Be₂⁷⁺ at a bond length of 1.5, lowest δu state: finding a lower bound with a short, complete proof

An electron moves around two fixed nuclei on the z axis: A, of charge 4, at z = −0.75, and B, of charge 4, at z = 0.75. Its distances are a from A and b from B. E is the lowest level with angular momentum 2 about the z axis that is odd in z. In atomic units, without the constant Coulomb energy between A and B,
  H = −∇²/2 + V, with V = −4/a − 4/b.
A large variational calculation gives a computed E, which guides the searches but is not used in the proofs. The task is to prove a lower bound without a basis set, and to find an upper bound.

Use the prolate spheroidal coordinates λ = 2(a + b)/3 and μ = 2(a − b)/3, and let p = λ² − μ², so that λ ≥ 1, −1 ≤ μ ≤ 1 and V = −32λ/(3p). The lowest state is unique and has no nodes beyond those that its symmetry forces, so it is χ times a function of λ and μ that is even in μ, where χ = (x + iy)²z. As ∇²χ = 0, ∇²(χf) = χΔf, where Δf = ∇²f + 2∇χ·∇f/χ. Then
  |∇λ|² = 16(λ² − 1)/(9p), |∇μ|² = 16(1 − μ²)/(9p), ∇λ·∇μ = 0, Δλ = 128λ/(9p) − 32/(9λp), Δμ = 32/(9μp) − 128μ/(9p).

The local energy of φ = χ exp(−S) is
  W = Hφ/φ = V + ΔS/2 − |∇S|²/2.
For any state ψ of this form, integration by parts gives ⟨ψ|H − W|ψ⟩ = ∫|∇ψ − ψ∇φ/φ|²/2 ≥ 0, so E ≥ inf W (Barta's inequality). Here S must be finite inside the region. It may have cusps, but no kink across a surface, which would add a delta function to W. To be checked by hand, the proof must be short, so allow at most 25 terms in the numerator of W minus a constant, as one fraction in λ and μ. Limits are for ε → 0⁺. Proved bounds are rounded outwards, the window comes from the printed bounds, and its percentage is rounded up.

A beam search adds simple terms to S one at a time, within that limit, with constants sized from the variational calculation. At each step it keeps up to three forms of S, judged by their gap to the computed E and the length of the numerator, and in all it tries about 40. The steps below retrace the winning form, and show in hindsight that all but the last fall short of the final bound. Each new term is compared with others that are picked afterwards, from those that do clearly worse, or from the best few of those that are too long for the search.

Start with S = αλ, for which
  W = −16α/(9λp) − 8α²(λ² − 1)/(9p) + 32(2α − 3)λ/(9p).
A search over simple configurations finds a few that bound inf W from above.
  At λ = 1, μ = 1 − ε (at B), εW tends to C₁ = 8α/3 − 16/3, which must not be negative.
  At λ = 1/ε + 1, μ = 0 (far away, in the midplane), W tends to W₁ = −8α²/9.
So inf W ≤ W₁ + C₁ = −8α²/9 + 8α/3 − 16/3 = −10/3 − 2(2α − 3)²/9. Whatever the coefficients, that is at most −3.3.

Some candidates for a term βf, with all the coefficients optimized (computed):
  f | terms in the numerator | best β | inf W
  ln(2 − μ²) | 13 | 0.28 | −2.57
  μ²/(0.5 + μ²) | 21 | −0.24 | −3.18
  1/λ | 7 | −0.70 | −2.21
  λμ² | 10 | −0.26 | −2.74
Another candidate within the limit, ln(2 + λ + μ) + ln(2 + λ − μ), does better at this step. But the winning form has f = 1/λ, for which Δf = −32/(3λp), so that S = αλ + β/λ and
  W = 16β(λ² − 1)/(9λ³p) + 16β/(9λ³p) − 16(α + 4β)/(9λp) + 32(2α − 3)λ/(9p) − 8(α − β/λ²)²(λ² − 1)/(9p).
A search over simple configurations finds a few that bound inf W from above.
  At λ = 1 + ε, μ = 1 (at B), εW tends to C₁ = 8α/3 − 8β/3 − 16/3, which must not be negative.
  At λ = 3, μ = 1 (on the axis, 1.5 from B), W is W₁ = −8α²/9 + 16αβ/81 − 8β²/729 + 70α/27 − 2β/9 − 4.
So inf W ≤ W₁ + C₁/36 = −8α²/9 + 16αβ/81 − 8β²/729 + 8α/3 − 8β/27 − 112/27 = −58/27 − 2(18α − 2β − 27)²/729. Whatever the coefficients, that is at most −2.14.

Some candidates for a term γf, with all the coefficients optimized (computed):
  f | terms in the numerator | best γ | inf W
  μ²/(0.5 + μ²) | 31 | −0.16 | −2.134
  ln(λ) | 8 | 0.23 | −2.183
  ln(2 − μ²) | 19 | 0.21 | −1.980
  ln(5 + λ + μ) + ln(5 + λ − μ) | 27 | 4.3 | −2.139
The winning form has f = ln(2 − μ²), for which Δf = (96(3μ² − 1)/(2 − μ²) + 64(μ⁴ − μ²)/(2 − μ²)²)/(9p), so that S = αλ + β/λ + γ ln(2 − μ²) and
  W = 16β(λ² − 1)/(9λ³p) + 16β/(9λ³p) − 16(α + 4β)/(9λp) + 32(2α − 3)λ/(9p) − 16γ(1 − μ²)/(9p(2 − μ²)) − 32γ/(9p(2 − μ²)) + 128γμ²/(9p(2 − μ²)) − 32(γ² + γ)μ²(1 − μ²)/(9p(2 − μ²)²) − 8(α − β/λ²)²(λ² − 1)/(9p).
A search over simple configurations finds a few that bound inf W from above.
  At λ = 2, μ = 2/3 (1.0 from B), W is W₁ = −3α²/4 + 3αβ/8 − 3β²/64 − 5γ²/49 + 15α/4 − 3β/4 + 43γ/196 − 6.
  At λ = 3, μ = 0.5 (1.9 from B), W is W₂ = −256α²/315 + 512αβ/2835 − 256β²/25515 − 128γ²/5145 + 64α/27 − 64β/315 − 192γ/1715 − 128/35.
  At λ = 5, μ = 0.5 (3.4 from B), W is W₃ = −256α²/297 + 512αβ/7425 − 256β²/185625 − 128γ²/14553 + 64α/45 − 64β/1485 − 64γ/1617 − 640/297.
So inf W ≤ 5W₁/16 + 3W₂/8 + 5W₃/16 = −537877α²/665280 + 274709αβ/1330560 − 45126517β²/2395008000 − 358307γ²/8149680 + 481α/192 − 215573β/665280 + 51461γ/3622080 − 325973/83160, which is concave. Whatever the coefficients, that is at most −1.9772.

Some candidates for a term δf, with all the coefficients optimized (computed):
  f | terms in the numerator | best δ | inf W
  λμ² | 25 | −0.0016 | −1.9796
  ln(λ² + μ²) | 41 | 0.010 | −1.9794
  ln(2 + λ + μ) + ln(2 + λ − μ) | 49 | 0.025 | −1.9792
  μ⁴ | 22 | 0.041 | −1.9727
The winning form has f = μ⁴, for which Δf = 64(5μ² − 11μ⁴)/(9p), so that S = αλ + β/λ + γ ln(2 − μ²) + δμ⁴.
The optimum has α ≈ 1.49, β ≈ −0.309, γ ≈ 0.257 and δ ≈ 0.0414. To leave room to round the coefficients, aim for E ≥ −1.973. No short proof of that is found, so settle for E ≥ −1.974.

Round the coefficients to fractions one at a time, optimizing the rest again. Repeat with larger denominators, and keep the shortest proof found. With S = 1.4875λ − 0.31/λ + 0.255 ln(2 − μ²) + 0.04μ⁴,
  p(V + 1.974) = 987λ²/500 − 32λ/3 − 987μ²/500
  pΔS/2 = 476λ/45 − 223/(225λ) + 32μ²/45 − 352μ⁴/225 − 34/(25(2 − μ²)) + 102μ²/(25(2 − μ²)) − 68μ²/(75(2 − μ²)²) + 68μ⁴/(75(2 − μ²)²)
  p|∇S|²/2 = 8(31/(100λ²) + 119/80)²(λ² − 1)/9 + 8(1 − μ²)(0.16μ³ − 0.51μ/(2 − μ²))²/9
The variables separate, as p(W + 1.974) = F + G with
  F = −223/(225λ) − 4λ/45 + 987λ²/500 − 8(31/(100λ²) + 119/80)²(λ² − 1)/9
  G = −5683μ²/4500 − 352μ⁴/225 − 34/(25(2 − μ²)) + 102μ²/(25(2 − μ²)) − 68μ²/(75(2 − μ²)²) + 68μ⁴/(75(2 − μ²)²) − 8(1 − μ²)(0.16μ³ − 0.51μ/(2 − μ²))²/9
Numerically, F is lowest near λ = 2.12, at 0.6910, and G near μ = 0.68, at −0.6860. As p > 0, it is enough to prove F ≥ 0.69 and G ≥ −0.69.
Clearing the denominators of F,
  N = 180000λ⁴(F − 0.69) = 15376 + 132184λ² − 178400λ³ + 82265λ⁴ − 16000λ⁵ + 1295λ⁶
Put λ = 1 + v, with v ≥ 0. Then
  N = 36720 − 14002v − 50001v² + 16560v³ + 21690v⁴ − 8230v⁵ + 1295v⁶
Rounding each coefficient down gives N ≥ 10Q, where
  Q = 3670 − 1410v − 5010v² + 1650v³ + 2160v⁴ − 823v⁵ + 129v⁶
    Its terms come closest to cancelling near v = 1.1, so try simple squares, including some that are small there, and choose among them by linear programming:
    = 2000v(1 − v)² + 31v²(5 − 7v + 2v²)² + (200 + 143v)(6 − 5v)²/2 + 70 + 16v + 5v² + 65v³/2 + 21v⁴ + 45v⁵ + 5v⁶
Clearing the denominators of G,
  M = 22500(2 − μ²)²(0.69 + G) = 900 + 12838μ² − 71285μ⁴ + 100545μ⁶ − 27840μ⁸ − 2560μ¹⁰ + 512μ¹²
Using the symmetry, take 0 ≤ μ ≤ 1. Then rounding each coefficient down gives M ≥ 4R, where
  R = 225 + 3200μ² − 17825μ⁴ + 25000μ⁶ − 6975μ⁸ − 640μ¹⁰ + 128μ¹²
    Its terms come closest to cancelling near μ² = 0.48, so try simple squares, including some that are small there, and choose among them by linear programming:
    = μ²(1 − 2μ²)²(1 − μ²)(2200 + 227μ²) + (20 + 177μ²)(8 − 17μ²)²/6 + 35/3 + 56μ²/3 + 26μ⁴/3 + 19μ⁶/2 + 9μ⁸ + 268μ¹⁰ + 128μ¹²
In the final forms, every term is a product of squares and of factors that are nonnegative in the allowed ranges, so W ≥ −1.974 everywhere, and E ≥ −1.974.

For an upper bound, try ψ = χP exp(−S), with S = αλ and P a polynomial. With the parameters optimized (computed), a constant polynomial gives −1.96806.
For one more term in it, seven candidates are tried. The best, and a few of those that do clearly worse, would give:
  μ²: −1.96941
  λ²μ²: −1.96904
  μ⁴: −1.96918
  λ³: −1.96831
  λ: −1.96806
Keep μ².
The other six are tried for the next term, and are listed in the same way:
  λ: −1.96941
  μ⁴: −1.96941
  λμ²: −1.96941
  λ²: −1.96976
Keep λ².

Take S = 5λ/3 and P = 30 + 5μ² + λ². By the variational principle E ≤ ⟨WP² + |∇P|²/2⟩/⟨P²⟩, where ⟨X⟩ is the mean of X with weight |χ|² exp(−2S). Here
  W = V + ΔS/2 − |∇S|²/2 = −8(30/λ − 25 − 12λ + 25λ²)/(81p)
  P² = 900 + 60λ² + 300μ² + λ⁴ + 10λ²μ² + 25μ⁴
  |∇P|²/2 = 32(25(μ² − μ⁴) − λ² + λ⁴)/(9p)
The volume element times |χ|² is proportional to λ²μ²(1 − μ²)²(λ² − 1)²(λ² − μ²), with μ from 0 to 1 and λ from 1 to ∞. Every integrand is then a polynomial times exp(−kλ), and the integrals Aₙ of λⁿ exp(−kλ) obey Aₙ = A₀ + nAₙ₋₁/k.
With the exact means, ⟨P²⟩ ≈ 1726.778 and ⟨WP² + |∇P|²/2⟩ ≈ −3401.313, which proves E ≤ −1.96974.

Together, −1.974 ≤ E ≤ −1.96974, a window of 0.00426. The continuum for this symmetry starts at 0, so the state is bound, and the window is at most 0.22% of its binding energy.